Three-index conditions on a few orbitals: aminophosphaethyne (H₂NCP), (8e, 8o)

The model geometry is planar C2v, with these bond lengths in Å: C–P 1.56; C–N 1.32; each N–H 1.01. Angles: P–C–N 180°, H1–N–C 121°. H is the Coulomb Hamiltonian of 8 electrons in the 8 natural orbitals of a ¹A₁ CASSCF/def2-SVP solution, with 11 inner orbitals (8 a₁, 2 b₁, 1 b₂) kept full. This finite model is defined by its integrals in double precision, and its lower bounds say nothing about the continuum.

Orbitals (C2v labels; main atomic weights):
1 (a₁): σ(N–H); H 1s 36%, N 2p 32%, N 2s 30%
2 (b₂): σ(N–H); N 2p 61%, H 1s 36%
3 (b₁): π(C–P); P 3p 62%, C 2p 35%
4 (b₂): in-plane π(C–P); C 2p 51%, P 3p 47%
5 (b₂): in-plane π*(C–P); P 3p 53%, C 2p 45%
6 (b₁): π*(C–P, C–N); C 2p 52%, P 3p 38%
7 (a₁): σ*(N–H); H 1s 57%, N 2s 22%
8 (b₂): σ*(N–H); H 1s 58%, N 2p 35%

The determinant Φ with occupations |22220000⟩ lies at −433.9829 hartree. E is H's lowest singlet eigenvalue, in millihartree (mEh) from there, and −E will be called the correlation energy. On which orbitals must T1 and T2′ be imposed to mend the DQG lower bound?

Energy bounds are rounded outwards (lower ones down, upper ones up). The gaps and percentages that follow come from the printed numbers.

⟨H⟩ is linear in the one- and two-electron density matrices (the moments), so its minimum under conditions that every state obeys is a lower bound, here certified in interval arithmetic. The minimizing moments are called the optimum. With annihilators a, occupations n = a†a and their total N, ⟨B†B⟩ ≥ 0 for any linear combination B of monomials aa (D), a†a† (Q) or a†a (G). For aaa (T1) or a†aa (T2), the three-electron terms cancel in ⟨B†B + BB†⟩ ≥ 0. T2′ is ⟨B†B + CC†⟩ ≥ 0, where C is of type a†aa and B adds single annihilators to it. The moments are spin-invariant, and obey the sum rules ⟨X(N − 8)⟩ = ⟨XS_z⟩ = 0 for X = 1 or a†a.

Full CI (492 ¹A₁ functions) gives a state Ψ with the leading weights |22220000⟩ 0.910, |22111100⟩ 0.025, |22202000⟩ 0.025, |22020200⟩ 0.018, |11220011⟩ 0.0067, |20220002⟩ 0.0039 and occupations 1.984, 1.981, 1.931, 1.917, 0.084, 0.069, 0.018, 0.018. Ψ proves E ≤ −104.191 and is numerically exact, so a lower bound's gap to that is its own slack. DQG gives E ≥ −110.02 in 0.2 s, a gap of 5.829 mEh, or 5.6% of the correlation energy.

Restricted to k orbitals, T1 and T2′ are matrices with one row for each operator, or k(2k² − k + 1) spin-adapted rows. The DQG optimum, with (uncertified) occupations 1.982, 1.980, 1.923, 1.907, 0.093, 0.077, 0.018, 0.020, violates them by over 10⁻⁵ on 11 of the 28 pairs, 52 of the 56 triples and 70 of the 70 quadruples of orbitals. An eigenvalue is the least value of a condition's mean square over B with coefficients of norm 1. Each line below adds the conditions on one of the most violated sets to DQG, or on all sets of a size at once, as separate matrices.
orbitals | rows | lowest eigenvalue | E ≥ | DQG gap closed
{4,6} | 14 | −0.0042 | −109.96 | 1.0%
{3,5} | 14 | −0.0029 | −110.00 | 0.3%
{2,3,5} | 48 | −0.0056 | −109.98 | 0.7%
{4,6,7} | 48 | −0.0048 | −109.96 | 1.0%
{1,4,6} | 48 | −0.0047 | −109.95 | 1.2%
{3,4,5,6} | 116 | −0.0071 | −109.07 | 16%
{2,3,5,6} | 116 | −0.0062 | −109.78 | 4.1%
{2,4,5,8} | 116 | −0.0060 | −109.77 | 4.3%
{2,3,4,5} | 116 | −0.0058 | −109.74 | 4.8%
all pairs | 392 | – | −109.91 | 1.9%
all triples | 2688 | – | −109.36 | 11%
all quadruples | 8120 | – | −107.55 | 42%

Now grow the best of those quadruples, 3 [π(C–P)], 4 [in-plane π(C–P)], 5 [in-plane π*(C–P)] and 6 [π*(C–P, C–N)], by adding each time the orbital that exposes the lowest eigenvalue. The DQG optimum violates T1 on the set. Take B₁ = a₅↑a₃↓a₃↑ and B₂ = a₆↓a₄↑a₃↑ (braces are anticommutators).
rounded mean of | Ψ | DQG
{B₁†, B₁} = n₃↑n₃↓n₅↑ + (1−n₃↑)(1−n₃↓)(1−n₅↑) = 1 − n₃↑ − n₃↓ − n₅↑ + n₃↑n₃↓ + n₃↑n₅↑ + n₃↓n₅↑ | 0.0443 | 0.0502
{B₂†, B₂} = n₃↑n₄↑n₆↓ + (1−n₃↑)(1−n₄↑)(1−n₆↓) | 0.0069 | 0.0049
{B₁†, B₂} = [n₃↑ + (1−n₃↑)]a†₃↓a†₅↑a₆↓a₄↑ = a†₃↓a†₅↑a₆↓a₄↑ | 0.0171 | 0.0198
In the last column the cross term's size exceeds the Cauchy–Schwarz limit √(0.0502×0.0049) = 0.0157. For B = B₁ − 2B₂, ⟨B†B + BB†⟩ = 0.0502 + 4×0.0049 − 4×0.0198 = −0.0094, against 0.0035 in Ψ.
The DQG optimum violates T2′ on the set. Take B₁ = a†₄↓a₄↑a₃↑ and B₂ = a†₆↓a₆↑a₃↑.
rounded mean of | Ψ | DQG
{B₁†, B₁} = n₃↑n₄↑(1−n₄↓) + (1−n₃↑)(1−n₄↑)n₄↓ = n₄↓ + n₃↑n₄↑ − n₃↑n₄↓ − n₄↑n₄↓ | 0.0072 | 0.0061
{B₂†, B₂} = n₃↑n₆↑(1−n₆↓) + (1−n₃↑)(1−n₆↑)n₆↓ | 0.0024 | 0.0016
{B₁†, B₂} = [n₃↑ + (1−n₃↑)]a†₄↑a†₆↓a₆↑a₄↓ = a†₄↑a†₆↓a₆↑a₄↓ | 0.0040 | 0.0058
In the last column the cross term's size exceeds the Cauchy–Schwarz limit √(0.0061×0.0016) = 0.0031. For B = B₁ − B₂, ⟨B†B + BB†⟩ = 0.0061 + 0.0016 − 2×0.0058 = −0.0039, against 0.0016 in Ψ. With 116 rows on {3,4,5,6} (0.4 s), E ≥ −109.07: 16% of the DQG gap is closed.

Adding orbital 1, 2, 7 or 8 would expose an eigenvalue of −0.0087, −0.0063, −0.0077 or −0.0053, so 1 [σ(N–H)] is next. The previous optimum violates T1 on the enlarged set. Take B₁ = a₄↑a₃↑a₁↓ and B₂ = a₆↑a₅↑a₁↓.
rounded mean of | Ψ | optimum
{B₁†, B₁} = n₁↓n₃↑n₄↑ + (1−n₁↓)(1−n₃↑)(1−n₄↑) = 1 − n₁↓ − n₃↑ − n₄↑ + n₁↓n₃↑ + n₁↓n₄↑ + n₃↑n₄↑ | 0.9224 | 0.9273
{B₂†, B₂} = n₁↓n₅↑n₆↑ + (1−n₁↓)(1−n₅↑)(1−n₆↑) | 0.0130 | 0.0016
{B₁†, B₂} = [n₁↓ + (1−n₁↓)]a†₃↑a†₄↑a₆↑a₅↑ = a†₃↑a†₄↑a₆↑a₅↑ | −0.0582 | −0.0630
In the last column the cross term's size exceeds the Cauchy–Schwarz limit √(0.9273×0.0016) = 0.0385. For B = B₁ + 10B₂, ⟨B†B + BB†⟩ = 0.9273 + 100×0.0016 − 20×0.0630 = −0.1727, against 1.0584 in Ψ.
The previous optimum violates T2′ on the enlarged set. Take B₁ = a†₁↓a₆↑a₅↑ and B₂ = a†₁↓a₄↑a₃↑.
rounded mean of | Ψ | optimum
{B₁†, B₁} = (1−n₁↓)n₅↑n₆↑ + n₁↓(1−n₅↑)(1−n₆↑) = n₁↓ − n₁↓n₅↑ − n₁↓n₆↑ + n₅↑n₆↑ | 0.9224 | 0.9279
{B₂†, B₂} = (1−n₁↓)n₃↑n₄↑ + n₁↓(1−n₃↑)(1−n₄↑) | 0.0129 | 0.0017
{B₁†, B₂} = [(1−n₁↓) + n₁↓]a†₅↑a†₆↑a₄↑a₃↑ = a†₅↑a†₆↑a₄↑a₃↑ | −0.0582 | −0.0630
In the last column the cross term's size exceeds the Cauchy–Schwarz limit √(0.9279×0.0017) = 0.0397. For B = B₁ + 10B₂, ⟨B†B + BB†⟩ = 0.9279 + 100×0.0017 − 20×0.0630 = −0.1621, against 1.0484 in Ψ. With 230 rows on {1,3,4,5,6} (0.6 s), E ≥ −108.61: 24% of the DQG gap is closed.

Adding orbital 2, 7 or 8 would expose an eigenvalue of −0.0083, −0.0042 or −0.0055, so 2 [σ(N–H)] is next. The previous optimum violates T1 on the enlarged set. Take B₁ = a₄↓a₄↑a₂↑ and B₂ = a₅↓a₅↑a₂↑.
rounded mean of | Ψ | optimum
{B₁†, B₁} = n₂↑n₄↑n₄↓ + (1−n₂↑)(1−n₄↑)(1−n₄↓) = 1 − n₂↑ − n₄↑ − n₄↓ + n₂↑n₄↑ + n₂↑n₄↓ + n₄↑n₄↓ | 0.9362 | 0.9401
{B₂†, B₂} = n₂↑n₅↑n₅↓ + (1−n₂↑)(1−n₅↑)(1−n₅↓) | 0.0369 | 0.0276
{B₁†, B₂} = [n₂↑ + (1−n₂↑)]a†₄↑a†₄↓a₅↓a₅↑ = a†₄↑a†₄↓a₅↓a₅↑ | −0.1602 | −0.1626
In the last column the cross term's size exceeds the Cauchy–Schwarz limit √(0.9401×0.0276) = 0.1611. For B = B₁ + 6B₂, ⟨B†B + BB†⟩ = 0.9401 + 36×0.0276 − 12×0.1626 = −0.0175, against 0.3422 in Ψ.
The previous optimum violates T2′ on the enlarged set. Take B₁ = a†₂↓a₅↑a₁↑ and B₂ = a†₁↓a₅↑a₂↑.
rounded mean of | Ψ | optimum
{B₁†, B₁} = n₁↑(1−n₂↓)n₅↑ + (1−n₁↑)n₂↓(1−n₅↑) = n₂↓ − n₁↑n₂↓ + n₁↑n₅↑ − n₂↓n₅↑ | 0.0046 | 0.0092
{B₂†, B₂} = (1−n₁↓)n₂↑n₅↑ + n₁↓(1−n₂↑)(1−n₅↑) | 0.0060 | 0.0001
{B₁†, B₂} = −[n₅↑ + (1−n₅↑)]a†₁↑a†₁↓a₂↓a₂↑ = −a†₁↑a†₁↓a₂↓a₂↑ | −0.0035 | −0.0038
In the last column the cross term's size exceeds the Cauchy–Schwarz limit √(0.0092×0.0001) = 0.0010. For B = B₁ + 2B₂, ⟨B†B + BB†⟩ = 0.0092 + 4×0.0001 − 4×0.0038 = −0.0056, against 0.0146 in Ψ. With 402 rows on {1,2,3,4,5,6} (1 s), E ≥ −107.81: 38% of the DQG gap is closed.

Adding orbital 7 or 8 would expose an eigenvalue of −0.0024 or −0.0050, so 8 [σ*(N–H)] is next. With 644 rows on {1,2,3,4,5,6,8} (1.9 s), E ≥ −106.68: 57% of the DQG gap is closed.

Orbital 7 [σ*(N–H)] comes last. With 968 rows on {1,2,3,4,5,6,7,8} (3.5 s), E ≥ −104.982: 86% of the DQG gap is closed, and 0.791 mEh (0.76% of the correlation energy) is left.

Leaving one orbital out loses part of the full gain, from DQG to T1 and T2′ on all orbitals:
orbital | occupation in Ψ | E ≥ | share of the full gain lost
1 [σ(N–H)] | 1.984 | −106.88 | 38%
2 [σ(N–H)] | 1.981 | −107.41 | 48%
3 [π(C–P)] | 1.931 | −106.92 | 38%
4 [in-plane π(C–P)] | 1.917 | −107.64 | 53%
5 [in-plane π*(C–P)] | 0.084 | −107.64 | 53%
6 [π*(C–P, C–N)] | 0.069 | −106.96 | 39%
7 [σ*(N–H)] | 0.018 | −106.68 | 34%
8 [σ*(N–H)] | 0.018 | −106.96 | 39%

So 7 of the 8 orbitals, with 67% of the rows, bring 66% of what all 8 gain.